Be³⁺ in a harmonic well, m = 1: a two-sided bound from Temple's inequality, and the terms that raise the lower bound

An electron moves at distance r from a charge 4 fixed at the origin, and at distance ρ from the z axis. A harmonic trap centred on the origin has frequency 30 along z and 0 across. E is the lowest level with angular momentum 1 about the z axis. In atomic units
  H = −∇²/2 + V, with V = 450z² − 4/r.
The task is to bound E from both sides, without a basis set. Proved bounds are rounded outwards at each step, starting from unrounded values. The window and the final percentages come from the printed energies, and a number after “at most” is rounded up.

The configurations are 0 ≤ ρ ≤ r, and V = −4/r + 450r² − 450ρ². The lowest state is unique and has no nodes beyond those that its symmetry forces, so it is χ times a function of r and ρ, where χ = x + iy. As ∇²χ = 0, ∇²(χf) = χΔf, where Δf = ∇²f + 2∇χ·∇f/χ. Then
  |∇r|² = 1, |∇ρ|² = 1, ∇r·∇ρ = ρ/r, Δr = 4/r, Δρ = 3/ρ.

Let E₁ be the next level among states of this form, or the start of their continuum if there is none. On these states (H − E)(H − E₁) ≥ 0, as no level lies between. For a trial state with mean ⟨H⟩ < E₁ and variance σ² = ⟨H²⟩ − ⟨H⟩², that gives
  ⟨H⟩ − σ²/(E₁ − ⟨H⟩) ≤ E ≤ ⟨H⟩ (Temple's inequality).
E₁ may be replaced by a proved lower bound that is still above ⟨H⟩, but not by a variational estimate, which is too high. So first bound E₁ from below.

Share the kinetic energy between K = −κ∇²/2 − 4/r and L = −η²∇²/2 + 450z², with κ + η² = 1.
Take K first. This is hydrogen-like, with levels −8/(κn²), and among all states with this symmetry there is one with n = 2 below those with n = 3. So its two lowest levels are at least K₀ = −2/κ and K₁ = −8/(9κ).
Now take L. This is an oscillator with frequencies 0 across the axis and 30η along it. Motion across the axis is free, so the spectrum is continuous from its lowest point. So its two lowest levels are at least L₀ = 15η and L₁ = 15η.
By Weyl's inequality, E₁ is at least K₁ + L₀ and at least K₀ + L₁. Scan η from 0 to 0.95 in steps of 0.05. Some of the results, including the best, are:
  η | K₁ + L₀ | K₀ + L₁
  0 | −0.89 | −2.00
  0.3 | 3.52 | 2.30
  0.6 | 7.61 | 5.87
  0.9 | 8.82 | 2.97
  0.85 | 9.54 | 5.54
The best is η = 0.85, which proves E₁ ≥ 9.54.

Another way is to use 1/r ≤ 1/ρ, where ρ is the distance from the axis. The motions along and across the axis then separate. Across it, there is a two-dimensional hydrogen-like atom, with levels −8/n², and with this angular momentum the lowest two have n = 3/2 and 5/2, and are −32/9 and −32/25. Along it, there is an oscillator of frequency 30, whose two lowest levels of this symmetry are 15 and 75. Exciting one or the other gives at least 13.72 or 71.44, which proves E₁ ≥ 13.72.

The better of these is E₁ ≥ 13.72. Now take ψ = χP exp(−S). For any function g,
  H(χg exp(−S)) = χ(Wg + ∇S·∇g − Δg/2) exp(−S), with W = V + ΔS/2 − |∇S|²/2.
The variance is the mean square of Hψ/ψ − ⟨H⟩, the deviation of the local energy. Each round shows how much of it lies in a few regions, but chooses its term by scanning a fixed list of 17 terms for P and 3 for S, with S limited to three terms in all. A constant in a denominator is tried at two values, and the better is used. Terms are ranked by the lower bound that they give, or by ⟨H⟩ if they give none. The best term, one of the next four, the one with the lowest ⟨H⟩ and a few drawn at random are shortlisted and optimized more thoroughly, and the best of them is kept. A large variational calculation, which is no part of the proof, is done first to set the regions and the constants, to measure gains and to judge when to stop.
The tables below are only computed. Those of the shortlists use unrounded values, and leave out near-ties with the best. For each state that is kept, P is optimized again after S is rounded, and ⟨H⟩ and σ² are enclosed by quadrature with rigorous error bounds.

Start with S = 6.6r and P = 1. The local energy is
  W = 9.2/r − 21.78 + 450r² − 450ρ²,
so its mean and variance follow from those of its terms, which are shown rounded:
  term | mean | covariances with the terms so far
  1/r | 3.3000 | 3.6300
  r² | 0.17218 | −0.18939, 0.025692
  ρ² | 0.13774 | −0.15152, 0.020554, 0.018973
Then ⟨H⟩ ≈ 24.08 and σ² ≤ 714. As ⟨H⟩ is above 13.72, this gives no lower bound yet.

Round 1. Of four regions, which may overlap, those with the most variance are:
  region | probability | share of σ² | mean deviation there
  r < 0.4 | 61% | 26% | within ±0.5
  r > 1.5 | under 0.5% | under 0.5% | 190
  ρ < 0.3 | 47% | 33% | 7
With S = αr, some shortlisted terms for P have these values of ∇S·∇g − Δg/2:
  g = ρ²/r: −4/r + 3ρ²/r³ + αρ²/r²
  g = ρ⁴/r²: −12ρ²/r² + 9ρ⁴/r⁴ + 2αρ⁴/r³
  g = ρ²: 2αρ²/r − 4
With all the parameters optimized again for each shortlisted term:
  term | its coefficient | ⟨H⟩ | σ² | lower bound
  r² − ρ² in S | 15 | 12.7523 | 1.19 | 11.520
  ρ²/r in P | 29 | 17.8979 | 402 | none
  ρ⁴/r² in P | 34 | 15.7180 | 220 | none
  ρ² in P | 56 | 17.2461 | 242 | none
Keep r² − ρ² in S. Rounded, S = 1.1r + 14.65(r² − ρ²) and P = 1.
Then ⟨H⟩ ≈ 12.719 and σ² ≤ 1.21. Temple's correction is at most 1.21/1.00 ≤ 1.21, which proves 11.50 ≤ E ≤ 12.72.

Round 2. Of four regions, which may overlap, those with the most variance are:
  region | probability | share of σ² | mean deviation there
  r < 0.4 | 1% | 30% | −5.5
  r > 1.5 | 59% | 24% | 0.61
  ρ > 1.5 | 58% | 24% | 0.61
With S = αr + β(r² − ρ²), some shortlisted terms for P have these values of ∇S·∇g − Δg/2:
  g = ρ⁶/r⁵: −24ρ⁴/r⁵ + 25ρ⁶/r⁷ + αρ⁶/r⁶ − 10βρ⁶/r⁵ + 10βρ⁸/r⁷
  g = 1/(0.5 + r): 2/(r(0.5 + r)²) − α/(0.5 + r)² − 2βr/(0.5 + r)² + 2βρ²/(r(0.5 + r)²) − 1/(0.5 + r)³
  g = ρ⁴/(2 + r)²: −12ρ²/(2 + r)² + 4αρ⁴/(r(2 + r)²) + 12ρ⁴/(r(2 + r)³) − 2αρ⁴/(2 + r)³ − 4βrρ⁴/(2 + r)³ + 4βρ⁶/(r(2 + r)³) − 3ρ⁴/(2 + r)⁴
With all the parameters optimized again for each shortlisted term:
  term | its coefficient | ⟨H⟩ | σ² | lower bound
  ρ²/(r(2 + r)) in P | −1.3 | 11.8299 | 0.314 | 11.664
  ρ⁶/r⁵ in P | −0.13 | 12.7752 | 1.15 | 11.561
  1/(0.5 + r) in P | 0.23 | 12.6937 | 1.19 | 11.531
  ρ⁴/(2 + r)² in P | −0.041 | 12.8416 | 1.15 | 11.534
Keep ρ²/(r(2 + r)) in P. Rounded, S = 1.5r + 14.7(r² − ρ²) and P = 1 − 1.3ρ²/(r(2 + r)).
Then ⟨H⟩ ≈ 11.8443 and σ² ≤ 0.341. Temple's correction is at most 0.341/1.87 ≤ 0.183, which proves 11.661 ≤ E ≤ 11.845.

Round 3. Of four regions, which may overlap, those with the most variance are:
  region | probability | share of σ² | mean deviation there
  r < 0.4 | 7% | 27% | −0.9
  r > 1.5 | 16% | 26% | 0.65
  ρ > 1.5 | 15% | 26% | 0.65
With S = αr + β(r² − ρ²), some shortlisted terms for P have these values of ∇S·∇g − Δg/2:
  g = ρ⁴/r²: −12ρ²/r² + 9ρ⁴/r⁴ + 2αρ⁴/r³ − 4βρ⁴/r² + 4βρ⁶/r⁴
  g = r² − ρ²: −1 + 2αr − 2αρ²/r + 4βr² − 4βρ²
  g = ρ²/(2 + r): −4/(2 + r) + 2αρ²/(r(2 + r)) + 4ρ²/(r(2 + r)²) − αρ²/(2 + r)² − 2βrρ²/(2 + r)² + 2βρ⁴/(r(2 + r)²) − ρ²/(2 + r)³
With all the parameters optimized again for each shortlisted term:
  term | its coefficient | ⟨H⟩ | σ² | lower bound
  ρ² in S | 0.35 | 11.7654 | 0.152 | 11.687
  ρ⁴/r² in P | 0.068 | 12.1275 | 0.694 | 11.692
  r² − ρ² in P | −0.62 | 11.8106 | 0.210 | 11.701
  ρ²/(r(0.5 + r)) in P | no gain (meaning under about 1% of what is left to gain)
  ρ²/(2 + r) in P | 0.38 | 12.2152 | 0.796 | 11.687
Keep r² − ρ² in P, although ρ² in S gives a lower ⟨H⟩. Rounded, S = 1.7r + 13.6(r² − ρ²) and P = 1 − 1.1ρ²/(r(2 + r)) − 0.55(r² − ρ²).
Then ⟨H⟩ ≈ 11.8129 and σ² ≤ 0.215. Temple's correction is at most 0.215/1.90 ≤ 0.114, which proves 11.698 ≤ E ≤ 11.813.

Round 4. Of four regions, which may overlap, those with the most variance are:
  region | probability | share of σ² | mean deviation there
  r < 0.4 | 8% | 27% | −0.58
  r > 1.5 | 14% | 27% | 0.60
  ρ > 1.5 | 14% | 26% | 0.60
With S = αr + β(r² − ρ²), some shortlisted terms for P have these values of ∇S·∇g − Δg/2:
  g = ρ²/r: −4/r + 3ρ²/r³ + αρ²/r² − 2βρ²/r + 2βρ⁴/r³
With all the parameters optimized again for each shortlisted term:
  term | its coefficient | ⟨H⟩ | σ² | lower bound
  ρ² in S | 0.31 | 11.7601 | 0.0794 | 11.720
  ρ⁴/r² in P | 0.031 | 11.8876 | 0.327 | 11.709
  ρ²/r in P | 0.12 | 11.8720 | 0.311 | 11.704
  ρ²/(0.5 + r²) in P | −0.23 | 11.8085 | 0.186 | 11.711
Keep ρ² in S. Rounded, S = 1.64r + 13.3(r² − ρ²) + 0.3ρ² and P = 1 − ρ²/(r(2 + r)) − 0.76(r² − ρ²).
Then ⟨H⟩ ≈ 11.75926 and σ² ≤ 0.0781. Temple's correction is at most 0.0781/1.96 ≤ 0.0399, which proves 11.7193 ≤ E ≤ 11.7593.

Round 5. Of four regions, which may overlap, those with the most variance are:
  region | probability | share of σ² | mean deviation there
  r < 0.4 | 11% | 38% | −0.11
  r > 1.5 | 4% | 25% | −0.59
  ρ < 0.3 | 6% | 42% | −0.16
With S = αr + β(r² − ρ²) + γρ², some shortlisted terms for P have these values of ∇S·∇g − Δg/2:
  g = 1/(2 + r): 2/(r(2 + r)²) − α/(2 + r)² − 2βr/(2 + r)² + 2βρ²/(r(2 + r)²) − 2γρ²/(r(2 + r)²) − 1/(2 + r)³
  g = ρ⁴: −12ρ² + 4αρ⁴/r + 8γρ⁴
  g = ρ⁴/r³: −12ρ²/r³ + 12ρ⁴/r⁵ + αρ⁴/r⁴ − 6βρ⁴/r³ + 6βρ⁶/r⁵ + 8γρ⁴/r³ − 6γρ⁶/r⁵
With all the parameters optimized again for each shortlisted term:
  term | its coefficient | ⟨H⟩ | σ² | lower bound
  1/(2 + r) in P | 0.35 | 11.76126 | 0.0810 | 11.7199
  ρ⁴ in P | 0.0077 | 11.75220 | 0.0586 | 11.7224
  ρ²/(0.5 + r²) in P | −0.19 | 11.75470 | 0.0523 | 11.7281
  ρ⁴/(2 + r)² in P | 0.20 | 11.75191 | 0.0547 | 11.7241
  ρ⁴/r³ in P | 0.088 | 11.75876 | 0.0680 | 11.7241
  ρ²/(0.5 + r) in P | no gain
Keep ρ²/(0.5 + r²) in P, although ρ⁴/(2 + r)² in P gives a lower ⟨H⟩. Rounded, S = 1.57r + 13.4(r² − ρ²) + 0.27ρ² and P = 1 − 0.8ρ²/(r(2 + r)) − 0.7(r² − ρ²) − 0.2ρ²/(0.5 + r²).
Then ⟨H⟩ ≈ 11.75569 and σ² ≤ 0.0552. Temple's correction is at most 0.0552/1.96 ≤ 0.0282, which proves 11.7274 ≤ E ≤ 11.7557.
Only five rounds were planned, so stop here.

The window is 0.028 wide, at most 0.88% of the binding energy below the continuum for this symmetry at 15. The large variational calculation gives E ≈ 11.7496 and E₁ ≤ 13.81 (computed). So 78% of the window lies below E, and a better bound on E₁ could cut Temple's correction by at most 5%.